Raising a lower bound one three-body moment at a time: one C=C bond and one lone pair of vinyl acetate with its H7–C1–C2–O3 dihedral at 0°

Vinyl acetate (C₄H₆O₂, SMILES C=COC(C)=O, with its heavy atoms numbered from the left), with its H7–C1–C2–O3 dihedral at 0°. Bond lengths in Å: C1–C2 1.32. We keep 6 electrons in 5 localized RHF/6-31G* orbitals, and freeze the other 40. Filled in the mean field: 1 = σ(C1–C2), 2 = p(O3), 3 = π(C1–C2). Empty: 4 = π*(C1–C2), 5 = σ*(C1–C2).

Let a_p and b_p remove an up and a down electron from orbital p, and E_pq = a_p†a_q + b_p†b_q. Then H = Σ h_pq E_pq + ½ Σ (pq|rs) (E_pq E_rs − δ_qr E_ps) is defined by these rounded integrals, with h_pq = h_qp and (pq|rs) = (qp|rs) = (rs|pq). Any others are set to zero. That can drop small repulsion integrals. With that and the rounding, this H is only a model of the active space. Energies are in millihartree.
h11 = −3235, h22 = −2380, h33 = −2370, h44 = −2121, h55 = −1868, h15 = 84, h23 = −99, h24 = 26, h34 = 128
(11|11) = 778, (11|22) = 281, (11|33) = 529, (11|44) = 519, (11|55) = 691, (22|22) = 708, (22|33) = 266, (22|44) = 299, (22|55) = 283, (33|33) = 463, (33|44) = 465, (33|55) = 507, (44|44) = 497, (44|55) = 524, (55|55) = 671
(13|13) = 70, (14|14) = 24, (15|15) = 142, (23|23) = 5, (24|24) = 24, (34|34) = 134, (35|35) = 29, (45|45) = 41
(11|15) = −9, (11|23) = 4, (11|24) = −35, (11|34) = −10, (22|15) = −37, (22|23) = 8, (22|24) = 82, (22|34) = −58, (33|23) = 4, (33|24) = −31, (44|15) = −12, (44|23) = 7, (44|24) = −30, (44|34) = −14, (55|15) = −3, (55|23) = 4, (55|24) = −35, (55|34) = −4
(12|14) = −3, (12|35) = −3, (13|14) = −4, (13|25) = −6, (13|45) = 48, (14|35) = 26, (14|45) = −4, (15|23) = −16, (15|24) = −2, (15|34) = 105, (23|24) = −2, (23|34) = −21, (24|34) = −4, (25|45) = −5

E₀ is the lowest energy of this finite-basis H for N↑ = 3 up and N↓ = 3 down electrons. Write u_p = a_p†a_p and d_p = b_p†b_p for the occupations. ⟨H⟩ is linear in the moments, the expectation values of normal-ordered products, which make up the reduced density matrices (RDMs). As H is real, we can take the state to be real, so that a product and its adjoint have the same moment. We also average every state over exchanging up and down, so that ⟨d1⟩ = ⟨u1⟩ and so on. Minimizing ⟨H⟩ over all values of the moments that meet a chosen set of necessary conditions is a semidefinite program, and gives a lower bound (the variational 2-RDM method, or bootstrap).

The N-representability conditions that we impose are:
- Sum rules: ⟨(N↑ − 3)X⟩ = ⟨(N↓ − 3)X⟩ = 0, where X is 1, a_p†a_q or b_p†b_q.
- Products of occupations have the moments of some probability distribution over determinants. Any other moment has the box bounds ±0.5.
- The square O†O has ⟨O†O⟩ ≥ 0 for every real combination O of the operators in a chosen basis, so that their moment matrix ⟨A†B⟩ is positive semidefinite. It has a block for each way of changing N↑ and N↓, up to exchanging them: a†a (with b†b and 1), a†b, aa, ba, a†a†, a†b†, a and a†. Complete blocks give the P (pair), Q (hole pair) and G (particle–hole) conditions.

This H is small enough to diagonalize, so we do that first. To make a trial state, we take the main kets of the exact lowest state, and optimize and round their amplitudes. This trial state, which we don't normalize, gives an upper bound. In its kets, pq creates the singlet pair a_p†b_q† + a_q†b_p†, and pp creates a_p†b_p†.
ψ = 200|11 22 33⟩ − 35|11 22 44⟩ − 10|22 33 55⟩ + 5|13 22 45⟩ − 5|15 22 34⟩ − 3|11 22 55⟩ − 3|11 23 44⟩ − 3|11 33 44⟩ + 3|22 44 55⟩
Its energy is U ≈ −9914.656, and its correlation energy, counted from its first ket, is 48. The orbitals hold 1.99, 2.00, 1.93, 0.07 and 0.01 electrons. By the gap we mean U minus the lower bound, and by a gain or loss a rise or fall of the lower bound.

Let T be a product that moves one or two electrons, and let Π project on a pattern of occupations of some spin orbitals that T leaves alone, its spectators. The Cauchy–Schwarz inequality gives |⟨ΠT⟩| ≤ √(⟨ΠT†T⟩⟨ΠTT†⟩), which is the condition from a 2×2 moment matrix. For T = a1†a2, say, T†T = u2(1 − u1) and TT† = u1(1 − u2). So the right side has the probabilities of the determinants that ΠT acts on and leads to, and our distribution gives both. With one spectator for a T that moves two electrons, or two for a T that moves one, the left sides for all the patterns share a single new three-body moment z: the average of T times the spectators' occupations. Each confines z to an interval, and if the intervals don't meet, the minimizer is ruled out.

We start with these operators in the basis:
Complete blocks: a†a, a†b
The bound is then −9918.30.

At each step we add one three-body moment with its inequalities. A candidate's conflict is the highest lower end of its intervals minus the lowest upper end, which is never positive in a true state. We work it out for every new moment whose patterns can all occur. Where it is positive, we shortlist the moments with the largest conflicts, the best by a cheap score that uses ψ, and a few at random. We try each candidate by solving again, and keep the best. Those that we show or work through are picked afterwards: the winner, and a random sample of the others. Choices are made before rounding, and ties or very near ties are broken arbitrarily. Gains, losses and computed bounds follow from the rounded gaps, so a very small gain or loss shows as zero. Moments, matrix entries, weights and other diagnostics are each rounded from unrounded values, so they can disagree in the last digits, or show as zero when small. Numbers are computed in floating point unless they are called proved. Proved bounds are rounded outwards, and the windows between them come from the printed numbers, as do percentages. By the minimizer we mean the optimal moments, taken near their analytic centre if they aren't unique.

Step 1. The gap is 3.64. We try 15 candidates, and show 10.
The minimizer's likeliest determinants, leaving out mirror images, have these probabilities (and in ψ): u1u2u3d1d2d3 0.96 (0.96), u1u2u4d1d2d4 0.030 (0.029), u2u4u5d2d4d5 0.0031 (0.0002), u1u2u4d2d3d5 0.0021 (0.0024), u2u3u5d2d3d5 0.0018 (0.0024), u1u2u4d1d3d4 0.0009 (0.0002).
(a) Take T = a1†a3†a5a4 and z = ⟨d4T⟩. The minimizer has ⟨T⟩ = 0.026 (0.0244 in ψ; coefficient −316 in ⟨H⟩, counting every term with this moment).
For d4 = 1, |z| ≤ √(0.0033 × 0.000030) = 0.000.
For d4 = 0, |⟨T⟩ − z| ≤ √(0.000027 × 0.96) = 0.005, so 0.021 ≤ z ≤ 0.031.
The conflict is 0.021, and adding z gains 0.04.
(b) Take T = a3†b3†b5a5 and z = ⟨u1T⟩. The minimizer has ⟨T⟩ = −0.041 (−0.014 in ψ; coefficient 58 in ⟨H⟩).
For u1 = 1, |z| ≤ √(0.0000039 × 0.96) = 0.002.
For u1 = 0, |⟨T⟩ − z| ≤ √(0.0031 × 0) = 0.000, so −0.041 ≤ z ≤ −0.041.
The conflict is 0.039, and adding z gains 0.60.
Other candidates:
T | spectators | conflict | gain
a1†a3†a5a4 | d1 | 0.012 | 0.02
a1†a3†a5a4 | d3 | 0.014 | 0.03
a1†b1†b4a4 | u3 | 0.035 | 0.33
a1†b1†b4a4 | u5 | 0.037 | 0.56
a2†b2†b4a4 | u1 | 0.025 | 0.28
a2†b2†b4a4 | u3 | 0.025 | 0.28
a2†b2†b4a4 | u5 | 0.025 | 0.28
a3†b3†b5a5 | u4 | 0.039 | 0.60
We keep T = a3†b3†b5a5 with spectator u1.

Step 2. The gap is 3.04. We try 15 candidates, and show 10.
(a) Take T = a1†b1†b5a5 and z = ⟨u3T⟩. The minimizer has ⟨T⟩ = −0.0612 (−0.051 in ψ; coefficient 284 in ⟨H⟩).
For u3 = 1, |z| ≤ √(0.001626 × 0.959) = 0.0395.
For u3 = 0, |⟨T⟩ − z| ≤ √(0.00182 × 0.0307) = 0.0075, so −0.0687 ≤ z ≤ −0.0537.
The conflict is 0.0142, and adding z gains 0.33.
(b) Take T = a1†b4†b1a4 and z = ⟨u2T⟩. The minimizer has ⟨T⟩ = −0.00163 (−0.0012 in ψ; coefficient 48 in ⟨H⟩).
For u2 = 1, |z| ≤ √(0.00067 × 0.00067) = 0.00067.
For u2 = 0, |⟨T⟩ − z| ≤ √(0 × 0) = 0.00000, so −0.00163 ≤ z ≤ −0.00163.
The conflict is 0.00096, and adding z gains 0.20.
Other candidates:
T | spectators | conflict | gain
a1†a3†a5a4 | d5 | 0.015 | 0.08
a1†b1†b4a4 | u5 | 0.034 | 0.43
a1†b1†b5a5 | u4 | 0.017 | 0.38
a2†b2†b4a4 | u1 | 0.026 | 0.32
a1†b3†b5a4 | u5 | 0.018 | 0.18
a1†b4†b3a5 | u4 | 0.0070 | 0.24
a1†b4†b3a5 | d5 | 0.0064 | 0.21
a2†b4†b5a5 | d2 | 0.0013 | 0.00
We keep T = a1†b1†b4a4 with spectator u5.

Step 3. The gap is 2.612. We try 15 candidates, and show 7.
The off-diagonal moments that lower the minimizer's energy most, relative to ψ, are ⟨a3†b3†b4a4⟩ = −0.178 (−0.169 in ψ; coefficient 268 in ⟨H⟩), ⟨a1†b1†b5a5⟩ = −0.058 (−0.051 in ψ; coefficient 284 in ⟨H⟩), ⟨a1†a3†a5a4⟩ = 0.030 (0.024 in ψ; coefficient −316 in ⟨H⟩) and ⟨a3†a4⟩ = −0.0032 (0.0000 in ψ; coefficient 512 in ⟨H⟩).
(a) Take T = a2†b2†b4a4 and z = ⟨u1T⟩. The minimizer has ⟨T⟩ = −0.026 (−0.014 in ψ; coefficient 48 in ⟨H⟩).
For u1 = 1, |z| ≤ √(0 × 0.96) = 0.000.
For u1 = 0, |⟨T⟩ − z| ≤ √(0 × 0.0015) = 0.000, so −0.026 ≤ z ≤ −0.026.
The conflict is 0.026, and adding z gains 0.318.
(b) Take T = a1†b4†b3a5 and z = ⟨u4T⟩. The minimizer has ⟨T⟩ = 0.0073 (0.0054 in ψ; coefficient 420 in ⟨H⟩).
For u4 = 1, |z| ≤ √(0 × 0.032) = 0.0000.
For u4 = 0, |⟨T⟩ − z| ≤ √(0.0015 × 0) = 0.0000, so 0.0073 ≤ z ≤ 0.0073.
The conflict is 0.0073, and adding z gains 0.147.
Other candidates:
T | spectators | conflict | gain
a1†a3†a5a4 | d5 | 0.0076 | 0.027
a1†b1†b4a3 | u4 | 0.00026 | 0.001
a2†b2†b4a4 | u5 | 0.026 | 0.318
a2†b3†b5a5 | d1 | 0.00038 | 0.000
a1†b4†b3a5 | u3 | 0.0060 | 0.102
We keep T = a2†b2†b4a4 with spectator u1.

Step 4. The gap is 2.294. We try 15 candidates, and show 10.
The minimizer's likeliest determinants, leaving out mirror images, have these probabilities (and in ψ): u1u2u3d1d2d3 0.96 (0.96), u1u2u4d1d2d4 0.031 (0.029), u1u2u4d2d3d5 0.0022 (0.0024), u2u3u5d2d3d5 0.0016 (0.0024), u2u4u5d2d4d5 0.0013 (0.0002), u1u2u5d2d4d5 0.0006 (0.0000), u2u3u4d2d4d5 0.0004 (0.0000).
(a) Take T = a1†a3†a5a4 and z = ⟨d3T⟩. The minimizer has ⟨T⟩ = 0.0301 (0.024 in ψ; coefficient −316 in ⟨H⟩).
For d3 = 1, |z| ≤ √(0.000593 × 0.958) = 0.0238.
For d3 = 0, |⟨T⟩ − z| ≤ √(0.0019 × 0) = 0.0000, so 0.0301 ≤ z ≤ 0.0301.
The conflict is 0.0063, and adding z gains 0.016.
(b) Take T = a1†b1†b5a5 and z = ⟨u3T⟩. The minimizer has ⟨T⟩ = −0.0583 (−0.051 in ψ; coefficient 284 in ⟨H⟩).
For u3 = 1, |z| ≤ √(0.001614 × 0.959) = 0.0393.
For u3 = 0, |⟨T⟩ − z| ≤ √(0.00130 × 0.0315) = 0.0064, so −0.0647 ≤ z ≤ −0.0519.
The conflict is 0.0126, and adding z gains 0.226.
Other candidates:
T | spectators | conflict | gain
a2†a4 | d1, d4 | 0.0039 | 0.001
a3†a4 | d4, d5 | 0.0042 | 0.001
a1†a3†a5a4 | d5 | 0.0067 | 0.015
a2†b2†b4a3 | d3 | 0.0010 | 0.024
a1†b4†b3a5 | u4 | 0.0072 | 0.121
a1†b4†b3a5 | d5 | 0.0068 | 0.103
a1†b4†b5a3 | u5 | 0.0054 | 0.605
a1†b5†b4a2 | u4 | 0.00036 | 0.009
We keep T = a1†b4†b5a3 with spectator u5.

Step 5. The gap is 1.689. We try 15 candidates, and show 9.
Take T = a1†b4†b3a5 and z = ⟨d5T⟩. The minimizer has ⟨T⟩ = 0.0067 (0.0054 in ψ; coefficient 420 in ⟨H⟩).
For d5 = 1, |z| ≤ √(0.0018 × 0.00019) = 0.0006.
For d5 = 0, |⟨T⟩ − z| ≤ √(0 × 0.031) = 0.0000, so 0.0067 ≤ z ≤ 0.0067.
The conflict is 0.0061, and adding z gains 0.090.
Other candidates:
T | spectators | conflict | gain
a1†a2†a5a4 | d4 | 0.0010 | 0.000
a3†a4 | d4, d5 | 0.0043 | 0.000
a1†a3†a5a4 | d3 | 0.014 | 0.047
a1†a3†a5a4 | d4 | 0.012 | 0.041
a1†a3†a5a4 | d5 | 0.0088 | 0.023
a1†b1†b5a5 | u4 | 0.0071 | 0.039
a1†b4†b3a5 | u4 | 0.0067 | 0.126
a1†b4†b3a5 | d1 | 0.0061 | 0.090
We keep T = a1†b4†b3a5 with spectator u4.

Step 6. The gap is 1.563. We try 15 candidates, and show 11.
Take T = a1†b3†b4a5 and z = ⟨d5T⟩. The minimizer has ⟨T⟩ = −0.0470 (−0.0487 in ψ; coefficient 420 in ⟨H⟩).
For d5 = 1, |z| ≤ √(0.00059 × 0.0012) = 0.0008.
For d5 = 0, |⟨T⟩ − z| ≤ √(0.001551 × 0.958) = 0.0385, so −0.0855 ≤ z ≤ −0.0085.
The conflict is 0.0077, and adding z gains 0.079.
Other candidates:
T | spectators | conflict | gain
a2†a3 | u1, d3 | 0.00037 | 0.004
a2†a4 | u1, d4 | 0.0044 | 0.004
a2†a4 | d1, d4 | 0.0044 | 0.003
a2†a4 | d2, d3 | 0.0045 | 0.008
a2†a4 | d3, d4 | 0.0044 | 0.003
a1†b2†b5a3 | u2 | 0.00034 | 0.000
a1†b3†b4a5 | u3 | 0.0071 | 0.033
a1†b3†b4a5 | u4 | 0.0072 | 0.039
a1†b3†b4a5 | d2 | 0.0029 | 0.011
a2†b4†b5a5 | d3 | 0.0011 | 0.005
We keep T = a1†b3†b4a5 with spectator d5.

Step 7. The gap is 1.484. We try 15 candidates, and show 11.
The minimizer's likeliest determinants, leaving out mirror images, have these probabilities (and in ψ): u1u2u3d1d2d3 0.96 (0.96), u1u2u4d1d2d4 0.031 (0.029), u2u3u5d2d3d5 0.0021 (0.0024), u1u2u4d2d3d5 0.0016 (0.0024), u1u2u3d2d4d5 0.0006 (0.0006), u1u2u4d2d4d5 0.0005 (0.0000), u2u3u5d2d4d5 0.0003 (0.0000).
(a) Take T = a2†b2†b4a3 and z = ⟨u1T⟩. The minimizer has ⟨T⟩ = 0.00200 (0.0000 in ψ; coefficient −8 in ⟨H⟩).
For u1 = 1, |z| ≤ √(0.000246 × 0.00164) = 0.00064.
For u1 = 0, |⟨T⟩ − z| ≤ √(0.00000036 × 0.0010) = 0.00002, so 0.00198 ≤ z ≤ 0.00202.
The conflict is 0.00134, and adding z gains 0.044.
(b) Take T = a1†b3†b4a5 and z = ⟨u4T⟩. The minimizer has ⟨T⟩ = −0.0470 (−0.0487 in ψ; coefficient 420 in ⟨H⟩).
For u4 = 1, |z| ≤ √(0.00078 × 0.0016) = 0.0011.
For u4 = 0, |⟨T⟩ − z| ≤ √(0.001955 × 0.958) = 0.0433, so −0.0903 ≤ z ≤ −0.0037.
The conflict is 0.0026, and adding z gains 0.020.
Other candidates:
T | spectators | conflict | gain
a2†a4 | u5, d4 | 0.0042 | 0.004
a2†a4 | d1, d4 | 0.0042 | 0.003
a1†a5†a4a2 | d3 | 0.00024 | 0.005
a1†b1†b5a5 | u2 | 0.0033 | 0.020
a1†b1†b5a5 | u3 | 0.0039 | 0.040
a1†b1†b5a5 | u4 | 0.0040 | 0.042
a1†b3†b5a4 | u3 | 0.0052 | 0.021
a1†b3†b5a4 | d2 | 0.0034 | 0.008
a3†b3†b5a5 | u4 | 0.0079 | 0.031
We keep T = a2†b2†b4a3 with spectator u1.

Step 8. The gap is 1.440. We try 16 candidates, and show 8.
(a) Take T = a2†a4 and z = ⟨u1d4T⟩. The minimizer has ⟨T⟩ = 0.0044 (0.000 in ψ; coefficient 104 in ⟨H⟩), ⟨u1T⟩ = 0.0045 (0.000 in ψ; coefficient −128 in ⟨H⟩) and ⟨d4T⟩ = −0.0001 (0.00000 in ψ; coefficient −120 in ⟨H⟩).
For u1 = 1 and d4 = 1, |z| ≤ √(0.00056 × 0.00085) = 0.0007.
For u1 = 1 and d4 = 0, |⟨u1T⟩ − z| ≤ √(0 × 0.96) = 0.0000, so 0.0045 ≤ z ≤ 0.0045.
For u1 = 0 and d4 = 1, |⟨d4T⟩ − z| ≤ √(0.000047 × 0.0024) = 0.0003, so −0.0004 ≤ z ≤ 0.0002.
For u1 = 0 and d4 = 0, |⟨T⟩ − ⟨u1T⟩ − ⟨d4T⟩ + z| ≤ √(0.000041 × 0.0021) = 0.0003, so −0.0003 ≤ z ≤ 0.0003.
The conflict is 0.0043, and adding z gains 0.003.
(b) Take T = a2†a4 and z = ⟨u5d4T⟩. The minimizer has ⟨T⟩ = 0.0044 (0.000 in ψ; coefficient 104 in ⟨H⟩), ⟨u5T⟩ = −0.0001 (0.00000 in ψ; coefficient −120 in ⟨H⟩) and ⟨d4T⟩ = −0.0001 (0.00000 in ψ; coefficient −120 in ⟨H⟩).
For u5 = 1 and d4 = 1, |z| ≤ √(0.00021 × 0.0027) = 0.0008.
For u5 = 1 and d4 = 0, |⟨u5T⟩ − z| ≤ √(0.000041 × 0.0021) = 0.0003, so −0.0004 ≤ z ≤ 0.0002.
For u5 = 0 and d4 = 1, |⟨d4T⟩ − z| ≤ √(0.00039 × 0.00055) = 0.0005, so −0.0006 ≤ z ≤ 0.0004.
For u5 = 0 and d4 = 0, |⟨T⟩ − ⟨u5T⟩ − ⟨d4T⟩ + z| ≤ √(0 × 0.96) = 0.0000, so −0.0046 ≤ z ≤ −0.0046.
The conflict is 0.0042, and adding z gains 0.003.
Other candidates:
T | spectators | conflict | gain
a2†a3 | u1, d3 | 0.0010 | 0.023
a1†b1†b5a5 | u4 | 0.0041 | 0.040
a1†b3†b4a5 | u4 | 0.0025 | 0.020
a1†b3†b5a4 | u5 | 0.0057 | 0.024
a2†b3†b4a4 | u5 | 0.0044 | 0.008
a1†b5†b2a3 | d3 | 0.00028 | 0.001
We keep T = a1†b1†b5a5 with spectator u4.

Step 9. The gap is 1.400. We try 14 candidates, and show 8.
(a) Take T = a2†a4 and z = ⟨d4d5T⟩. The minimizer has ⟨T⟩ = 0.0044 (0.000 in ψ; coefficient 104 in ⟨H⟩), ⟨d4T⟩ = −0.0001 (0.00000 in ψ; coefficient −120 in ⟨H⟩) and ⟨d5T⟩ = −0.0002 (0.00000 in ψ; coefficient −140 in ⟨H⟩).
For d4 = 1 and d5 = 1, |z| ≤ √(0.00013 × 0.00093) = 0.0003.
For d4 = 1 and d5 = 0, |⟨d4T⟩ − z| ≤ √(0.00047 × 0.0021) = 0.0010, so −0.0011 ≤ z ≤ 0.0009.
For d4 = 0 and d5 = 1, |⟨d5T⟩ − z| ≤ √(0.000037 × 0.0024) = 0.0003, so −0.0005 ≤ z ≤ 0.0001.
For d4 = 0 and d5 = 0, |⟨T⟩ − ⟨d4T⟩ − ⟨d5T⟩ + z| ≤ √(0 × 0.96) = 0.0000, so −0.0047 ≤ z ≤ −0.0047.
The conflict is 0.0044, and adding z gains 0.003.
(b) Take T = a4†b5†b4a5 and z = ⟨u3T⟩. The minimizer has ⟨T⟩ = 0.00263 (0.00240 in ψ; coefficient 82 in ⟨H⟩).
For u3 = 1, |z| ≤ √(0.00172 × 0.000431) = 0.00086.
For u3 = 0, |⟨T⟩ − z| ≤ √(0.000335 × 0.00163) = 0.00074, so 0.00189 ≤ z ≤ 0.00337.
The conflict is 0.00103, and adding z gains 0.157.
Other candidates:
T | spectators | conflict | gain
a2†a4 | u5, d4 | 0.0043 | 0.003
a2†a4 | d1, d4 | 0.0044 | 0.002
a1†b3†b4a5 | u4 | 0.0021 | 0.011
a1†b3†b5a4 | u3 | 0.0021 | 0.008
a1†b3†b5a4 | d2 | 0.0023 | 0.007
a3†b5†b3a5 | u4 | 0.0011 | 0.094
We keep T = a4†b5†b4a5 with spectator u3.

Step 10. The gap is 1.243. We try 15 candidates, and show 7.
The minimizer's likeliest determinants, leaving out mirror images, have these probabilities (and in ψ): u1u2u3d1d2d3 0.96 (0.96), u1u2u4d1d2d4 0.031 (0.029), u2u3u5d2d3d5 0.0027 (0.0024), u1u2u4d2d3d5 0.0019 (0.0024), u1u2u3d2d4d5 0.0006 (0.0006), u1u2u5d2d3d4 0.0004 (0.0006), u1u2u4d2d4d5 0.0003 (0.0000).
(a) Take T = a2†a3 and z = ⟨u1d2T⟩. The minimizer has ⟨T⟩ = 0.00367 (0.0027 in ψ; coefficient −396 in ⟨H⟩), ⟨u1T⟩ = 0.00372 (0.0027 in ψ; coefficient 16 in ⟨H⟩) and ⟨d2T⟩ = 0.00361 (0.0025 in ψ; coefficient 32 in ⟨H⟩).
For u1 = 1 and d2 = 1, |z| ≤ √(0.0002260 × 0.0340) = 0.00277.
For u1 = 1 and d2 = 0, |⟨u1T⟩ − z| ≤ √(0.00023 × 0.00023) = 0.00023, so 0.00349 ≤ z ≤ 0.00395.
For u1 = 0 and d2 = 1, |⟨d2T⟩ − z| ≤ √(0.000047 × 0.00112) = 0.00023, so 0.00338 ≤ z ≤ 0.00384.
For u1 = 0 and d2 = 0, |⟨T⟩ − ⟨u1T⟩ − ⟨d2T⟩ + z| ≤ √(0.0000013 × 0.00012) = 0.00001, so 0.00365 ≤ z ≤ 0.00367.
The conflict is 0.00088, and adding z gains 0.020.
(b) Take T = a2†b3†b4a4 and z = ⟨u3T⟩. The minimizer has ⟨T⟩ = 0.0170 (0.0144 in ψ; coefficient −16 in ⟨H⟩).
For u3 = 1, |z| ≤ √(0.000226 × 0.961) = 0.0147.
For u3 = 0, |⟨T⟩ − z| ≤ √(0.00012 × 0) = 0.0000, so 0.0170 ≤ z ≤ 0.0170.
The conflict is 0.0023, and adding z gains 0.004.
Other candidates:
T | spectators | conflict | gain
a2†a3 | u4, d1 | 0.00021 | 0.010
a2†a4 | u1, d4 | 0.0047 | 0.000
a2†a4 | u5, d4 | 0.0045 | 0.000
a2†a4 | d1, d4 | 0.0047 | 0.002
a3†b3†b5a5 | u4 | 0.0040 | 0.014
We keep T = a2†a3 with spectators u1 and d2.

Step 11. The gap is 1.223. We try 15 candidates, and show 8.
Take T = a1†b3†b4a5 and z = ⟨u3T⟩. The minimizer has ⟨T⟩ = −0.04753 (−0.0487 in ψ; coefficient 420 in ⟨H⟩).
For u3 = 1, |z| ≤ √(0.002153 × 0.9579) = 0.04541.
For u3 = 0, |⟨T⟩ − z| ≤ √(0.000422 × 0.00189) = 0.00089, so −0.04842 ≤ z ≤ −0.04664.
The conflict is 0.00123, and adding z gains 0.004.
Other candidates:
T | spectators | conflict | gain
a2†a4 | d1, d4 | 0.0060 | 0.008
a1†a4†a5a3 | d1 | 0.00080 | 0.045
a2†b2†b4a4 | u5 | 0.0017 | 0.004
a1†b3†b4a5 | u4 | 0.0012 | 0.004
a3†b3†b5a5 | u4 | 0.0024 | 0.008
a2†b4†b3a3 | d5 | 0.0010 | 0.007
a2†b4†b5a5 | u3 | 0.00073 | 0.002
We keep T = a1†a4†a5a3 with spectator d1.

Step 12. The gap is 1.178. We try 14 candidates, and show 10.
(a) Take T = a2†a4 and z = ⟨d1d4T⟩. The minimizer has ⟨T⟩ = 0.0061 (0.000 in ψ; coefficient 104 in ⟨H⟩), ⟨d1T⟩ = 0.0061 (0.000 in ψ; coefficient −140 in ⟨H⟩) and ⟨d4T⟩ = −0.0002 (0.00000 in ψ; coefficient −120 in ⟨H⟩).
For d1 = 1 and d4 = 1, |z| ≤ √(0.00058 × 0.0023) = 0.0012.
For d1 = 1 and d4 = 0, |⟨d1T⟩ − z| ≤ √(0 × 0.96) = 0.0000, so 0.0061 ≤ z ≤ 0.0061.
For d1 = 0 and d4 = 1, |⟨d4T⟩ − z| ≤ √(0.000015 × 0.0012) = 0.0001, so −0.0003 ≤ z ≤ −0.0001.
For d1 = 0 and d4 = 0, |⟨T⟩ − ⟨d1T⟩ − ⟨d4T⟩ + z| ≤ √(0.000029 × 0.0028) = 0.0003, so −0.0005 ≤ z ≤ 0.0001.
The conflict is 0.0062, and adding z gains 0.008.
(b) Take T = a2†b2†b4a4 and z = ⟨u5T⟩. The minimizer has ⟨T⟩ = −0.0147 (−0.01440 in ψ; coefficient 48 in ⟨H⟩).
For u5 = 1, |z| ≤ √(0.000082 × 0.0029) = 0.0005.
For u5 = 0, |⟨T⟩ − z| ≤ √(0.000142 × 0.957) = 0.0117, so −0.0264 ≤ z ≤ −0.0030.
The conflict is 0.0025, and adding z gains 0.007.
Other candidates:
T | spectators | conflict | gain
a2†a4 | u3, d4 | 0.0010 | 0.000
a1†a3†a5a4 | d5 | 0.00079 | 0.002
a1†b1†b3a2 | u4 | 0.00036 | 0.008
a1†b2†b5a3 | u2 | 0.00045 | 0.001
a2†b2†b4a4 | u3 | 0.0028 | 0.007
a3†b3†b5a5 | u4 | 0.0032 | 0.010
a2†b4†b3a3 | d1 | 0.0011 | 0.007
a4†b4†b5a5 | u1 | 0.0019 | 0.019
We keep T = a4†b4†b5a5 with spectator u1.

With 12 three-body moments, the bound is −9915.815 and the gap is 1.159. We stop here to keep the program small. This is what each of the earlier moments is now worth:
T | spectators | gain when added | loss if removed now
a3†b3†b5a5 | u1 | 0.60 | 0.325
a1†b1†b4a4 | u5 | 0.43 | 0.304
a2†b2†b4a4 | u1 | 0.318 | 0.311
a1†b4†b5a3 | u5 | 0.605 | 0.301
a1†b4†b3a5 | u4 | 0.126 | 0.314
a1†b3†b4a5 | d5 | 0.079 | 0.032
a2†b2†b4a3 | u1 | 0.044 | 0.029
a1†b1†b5a5 | u4 | 0.040 | 0.002
a4†b5†b4a5 | u3 | 0.157 | 0.046
a2†a3 | u1, d2 | 0.020 | 0.020
a1†a4†a5a3 | d1 | 0.045 | 0.058
For comparison, complete P, Q and G conditions with our distribution over determinants but none of these inequalities would leave a gap of 1.537. Adding the T1 and T2 conditions as well, ⟨O†O + OO†⟩ ≥ 0 for every cubic O, would leave 0.329.

The sum-of-squares certificate for the conditions that we chose, rounded to rational numbers and verified in exact arithmetic, proves E₀ ≥ −9915.816.

With the trial state, we have proved −9915.816 ≤ E₀ ≤ −9914.656, a window of 1.160, or 2.4% of ψ's correlation energy. Our earlier diagonalization gave E₀ ≈ −9914.982, so the lower bound is off by 0.834 and the upper by 0.326.